Temple's inequality for a Coulomb-plus-linear potential in two dimensions

(a) A particle in two dimensions has H = −∇² + V with V = 9r − 6/r (ħ²/2m = 1). E₀ is its lowest energy. Enclose E₀ from the mean and variance of H in simple states, with a proved bound on the next level.
(b) E₀ is its lowest energy with angular momentum ℓ = 1. The rest is as in (a).
(c) E₀ is its lowest energy with angular momentum ℓ = 2. The rest is as in (a).

Bounds are rounded outwards (lower ones down, upper ones up), ρ is rounded down, and energy variances are rounded up. Gaps and percentages come from the rounded numbers as printed.

(a) The ground state has no node, so work among radial states. Here ∇²ψ = ψ″ + ψ′/r, with weight r.

Let E₁ be the next level in this sector. The Coulomb potential V₀ = −9/r has levels eₙ = −81/(2n + 1)². Since
  r(V − V₀ − 72/7) = 9r² − 72r/7 + 3 = 9(r − 4/7)² + 3/49 ≥ 0
min–max gives E₁ ≥ −9 + 72/7 = 9/7.

If E₁ ≥ ρ, then (H − E₀)(H − ρ) ≥ 0, so a state of mean energy η < ρ and variance σ² gives Temple's bounds η − σ²/(ρ − η) ≤ E₀ ≤ η. Take ρ = 9/7.

For ψ = φ = e^(−6r), (H + 36)ψ = 9rφ. Averaging over the normalized φ², ⟨rⁿ⁺¹⟩/⟨rⁿ⟩ = (n + 2)/12, so ⟨r⟩ = 1/6 and ⟨r²⟩ = 1/24. Then
  (ψ, (H + 36)ψ) = ⟨9r⟩ = 3/2
  ‖(H + 36)ψ‖² = ⟨81r²⟩ = 27/8
so η = −36 + 3/2 = −69/2 and σ² = 27/8 − (3/2)² = 9/8. Thus E₀ ≥ −69/2 − (9/8)/(9/7 + 69/2) = −23067/668 > −34.532.

So −34.532 ≤ E₀ ≤ −34.500, a gap of 0.086% of the kinetic energy (37.4). Numerically (uncertified) E₀ ≈ −34.5219. On the same scale the lower bound misses it by 0.027%, and the upper by 0.059%. With the numerical E₁ ≈ 4.200 for ρ, this state would give about −34.5291 (uncertified).

(b) Writing ψ = re^(iθ)f(r) makes f a radial function in 4 dimensions, with ∇²f = f″ + 3f′/r and weight r³.

The Coulomb potential V₀ = −15/r has levels eₙ = −225/(2n + 3)². Since
  r(V − V₀ − 18) = 9r² − 18r + 9 = 9(r − 1)² ≥ 0
min–max gives E₁ ≥ −9 + 18 = 9.

Take ρ = 9.

For f = φ = e^(−5r/2), (H + 25/4)f = (9r + 3/(2r))φ. Averaging over the normalized φ², ⟨rⁿ⁺¹⟩/⟨rⁿ⟩ = (n + 4)/5, so ⟨1/r²⟩ = 25/6, ⟨1/r⟩ = 5/3, ⟨r⟩ = 4/5 and ⟨r²⟩ = 4/5. Then
  (f, (H + 25/4)f) = ⟨9r + 3/(2r)⟩ = 36/5 + 5/2 = 97/10
  ‖(H + 25/4)f‖² = ⟨81r² + 27 + 9/(4r²)⟩ = 324/5 + 27 + 75/8 = 4047/40
so η = −25/4 + 97/10 = 69/20 and σ² = 4047/40 − (97/10)² = 1417/200. Thus E₀ ≥ 69/20 − (1417/200)/(9 − 69/20) = 965/444 > 2.173.

For f = (1 + 8r/3)φ with φ = e^(−4r), (H − 3)f = (24r² − 125r/3 + 55/3 − 2/r)φ. Averaging over the normalized φ², ⟨rⁿ⁺¹⟩/⟨rⁿ⟩ = (n + 4)/8, so ⟨1/r²⟩ = 32/3, ⟨1/r⟩ = 8/3, ⟨r⟩ = 1/2, ⟨r²⟩ = 5/16, ⟨r³⟩ = 15/64 and ⟨r⁴⟩ = 105/512. Then
  ‖f‖² = ⟨64r²/9 + 16r/3 + 1⟩ = 20/9 + 8/3 + 1 = 53/9
  (f, (H − 3)f) = ⟨64r³ − 784r²/9 + 65r/9 + 13 − 2/r⟩ = 15 − 245/9 + 65/18 + 13 − 16/3 = −17/18
  ‖(H − 3)f‖² = ⟨576r⁴ − 2000r³ + 23545r²/9 − 14614r/9 + 4525/9 − 220/(3r) + 4/r²⟩ = 945/8 − 1875/4 + 117725/144 − 7307/9 + 4525/9 − 1760/9 + 128/3 = 707/144
so η = 3 + (−17/18)/(53/9) = 301/106 and σ² = (707/144)/(53/9) − (17/106)² < 0.809. Thus E₀ ≥ 301/106 − 0.809/(9 − 301/106) > 2.708.

So 2.708 ≤ E₀ ≤ 2.840, a gap of 1.5% of the kinetic energy (8.78). Numerically (uncertified) E₀ ≈ 2.8224. On the same scale the lower bounds 2.173 and 2.708 miss it by 7.4% and 1.3%, and the upper bounds 3.450 and 2.840 by 7.1% and 0.20%. With the numerical E₁ ≈ 12.84 for ρ, the last state would give about 2.7587 (uncertified).

(c) Writing ψ = r²e^(2iθ)f(r) makes f a radial function in 6 dimensions, with ∇²f = f″ + 5f′/r and weight r⁵.

The Coulomb potential V₀ = −20/r has levels eₙ = −400/(2n + 5)². Since
  r(V − V₀ − 112/5) = 9r² − 112r/5 + 14 = 9(r − 56/45)² + 14/225 ≥ 0
min–max gives E₁ ≥ −400/49 + 112/5 = 3488/245.

Take ρ = 71/5.

For f = φ = e^(−27r/10), (H + 729/100)f = (9r + 15/(2r))φ. Averaging over the normalized φ², ⟨rⁿ⁺¹⟩/⟨rⁿ⟩ = 5(n + 6)/27, so ⟨1/r²⟩ = 729/500, ⟨1/r⟩ = 27/25, ⟨r⟩ = 10/9 and ⟨r²⟩ = 350/243. Then
  (f, (H + 729/100)f) = ⟨9r + 15/(2r)⟩ = 10 + 81/10 = 181/10
  ‖(H + 729/100)f‖² = ⟨81r² + 135 + 225/(4r²)⟩ = 350/3 + 135 + 6561/80 = 80083/240
so η = −729/100 + 181/10 = 1081/100 and σ² = 80083/240 − (181/10)² = 7283/1200. Thus E₀ ≥ 1081/100 − (7283/1200)/(71/5 − 1081/100) > 9.01.

So 9.01 ≤ E₀ ≤ 10.81, a gap of 23% of the kinetic energy (7.94). Numerically (uncertified) E₀ ≈ 10.469. On the same scale the lower bound misses it by 18%, and the upper by 4.3%. With the numerical E₁ ≈ 17.91 for ρ, this state would give about 9.955 (uncertified).